Temple's bound with a proved gap for a 12-site piece of the square lattice in the Hubbard model

The sites, with one orbital each, lie on a square grid:

 1   2   3
 4   5   6   7
     8   9  10
        11  12

The 16 nearest-neighbour bonds are 1–2–3, 4–5–6–7, 8–9–10, 11–12, 1–4, 2–5, 3–6, 5–8, 6–9, 7–10, 9–11 and 10–12. The Hamiltonian is H = −t Σ hᵢⱼ + U Σ nᵢ↑nᵢ↓, where hᵢⱼ = Σσ (c†ᵢσ cⱼσ + h.c.) hops along a bond. Here t = 1 and U = 3, so energies are in units of t.

With five electrons and total spin 1/2, this finite lattice model has 8,580 multiplets, with energies E₀ ≤ E₁ ≤ …. We bound E₀ from both sides, using only products of the Hamiltonian with vectors.

Bounds are rounded outwards: lower ones (including Temple's ρ) down, and upper ones (the mean energies) up. Differences and percentages come from the printed numbers.

Temple's inequality says that a state with mean energy m and variance σ² gives E₀ ≥ m − σ²/(ρ − m), provided that m < ρ ≤ E₁. It follows from ⟨(H − E₀)(H − ρ)⟩ ≥ 0. A Ritz value for E₁ is an upper bound, so it can't serve as ρ. But the repulsion is positive, so no level Eⱼ falls as U grows, and at U = 0 all are known. The one-electron levels are ±2.9335, ±2.1358, ±1.1809, ±1, ±0.6622 and 0 (twice). Listing their occupations from the lowest up, the free doublets begin:

level | occupations | energy
E₀ | 221 | −11.3195
E₁ | 2201 | −11.1386
E₂ | 22001 | −10.8008
E₃ | 212 | −10.3646
E₄–E₅ | 2111 | −10.1837
E₆–E₇ | 220001, 2200001 | −10.1386
E₈ | 2102 | −10.0028

The free E₁ gives ρ = −11.139, but at U = 3 the best trial state has m = −10.238953, which is above it. So start from E₈ ≥ −10.003 and raise U in steps, with the start and the steps planned from the numerical low spectrum up to the final U. Eⱼ ≥ x means that at most j levels lie below x, so finding i of them in a window under x leaves at most j − i below the window, there and at all larger U. Residuals verify each value to 10⁻⁴ (0.2 s in all, without the planning).

U | known | eigenvalues found below that | conclusion
0.2 | E₈ ≥ −10.003 | −10.0214, −10.0316, −10.0766, −10.0873 | E₄ ≥ −10.088
0.5 | E₄ ≥ −10.088 | −10.1102 | E₃ ≥ −10.111
1.6 | E₃ ≥ −10.111 | −10.1285 | E₂ ≥ −10.129
2.6 | E₂ ≥ −10.129 | −10.1482 | E₁ ≥ −10.149

So ρ = −10.149 is valid at U = 3, whereas such a chain from E₄ or E₆ is estimated to end near −10.23 or −10.20. The trial states are Lanczos vectors grown from the free ground doublet, which has Σ⟨nᵢ↑nᵢ↓⟩ = 2×0.0367 + 2×0.0553 + 2×0.0189 + 2×0.0344 + 2×0.0748 + 0.0820 + 0.0064 = 0.5286, and so m ≈ −11.3195 + 3×0.5286. The tridiagonal matrix begins with −9.73, −2.22, 0.02, 2.60, 1.12 on its diagonal and 1.83, 3.10, 5.43, 5.16 beside it. Lehmann's bound is Temple's for the vector of the same Krylov space that makes it highest. Widths are shares of the 0.506 that m gains in all.

Lanczos steps | m ≥ E₀ | σ² | ρ − m | Temple | width | Lehmann | width
0 | −9.733 | 3.37 | −0.416 | no bound | – | no bound | –
1 | −10.157949 | 0.487 | 0.008949 | −64.6 | 10759% | −63.7 | 10581%
2 | −10.211 | 0.170 | 0.062 | −12.96 | 543% | −12.31 | 415%
3 | −10.2287 | 0.0486 | 0.0797 | −10.84 | 121% | −10.68 | 89%
4 | −10.2344 | 0.0186 | 0.0854 | −10.46 | 45% | −10.38 | 29%
6 | −10.237 | 0.00318 | 0.088 | −10.274 | 7.3% | −10.259 | 4.3%
8 | −10.2379 | 0.000987 | 0.0889 | −10.250 | 2.4% | −10.2431 | 1.0%
10 | −10.23826 | 0.000720 | 0.08926 | −10.2464 | 1.6% | −10.2405 | 0.44%
12 | −10.23849 | 0.000802 | 0.08949 | −10.2475 | 1.8% | −10.2399 | 0.28%
15 | −10.23885 | 0.000389 | 0.08985 | −10.2432 | 0.86% | −10.23947 | 0.12%
20 | −10.238953 | 0.000011 | 0.089953 | −10.23908 | 0.025% | −10.239012 | 0.012%

Taking E₀ ≈ −10.238953, after four steps the upper bound is off by 0.0046 and Temple's by 0.22. The inequality allows the admixed states to sit at ρ, 0.0900 above E₀, while their typical excitation energy σ²/(m − E₀) is 0.0186/0.0046 ≈ 4.0. The numerical E₁ ≈ −10.049 in place of ρ would narrow Temple's last bracket by a factor of 2.11. Temple's last bound is −10.23908, and Lehmann's best gives −10.239012 ≤ E₀ ≤ −10.238953. This doublet is nondegenerate, with the next at least 0.089953 higher.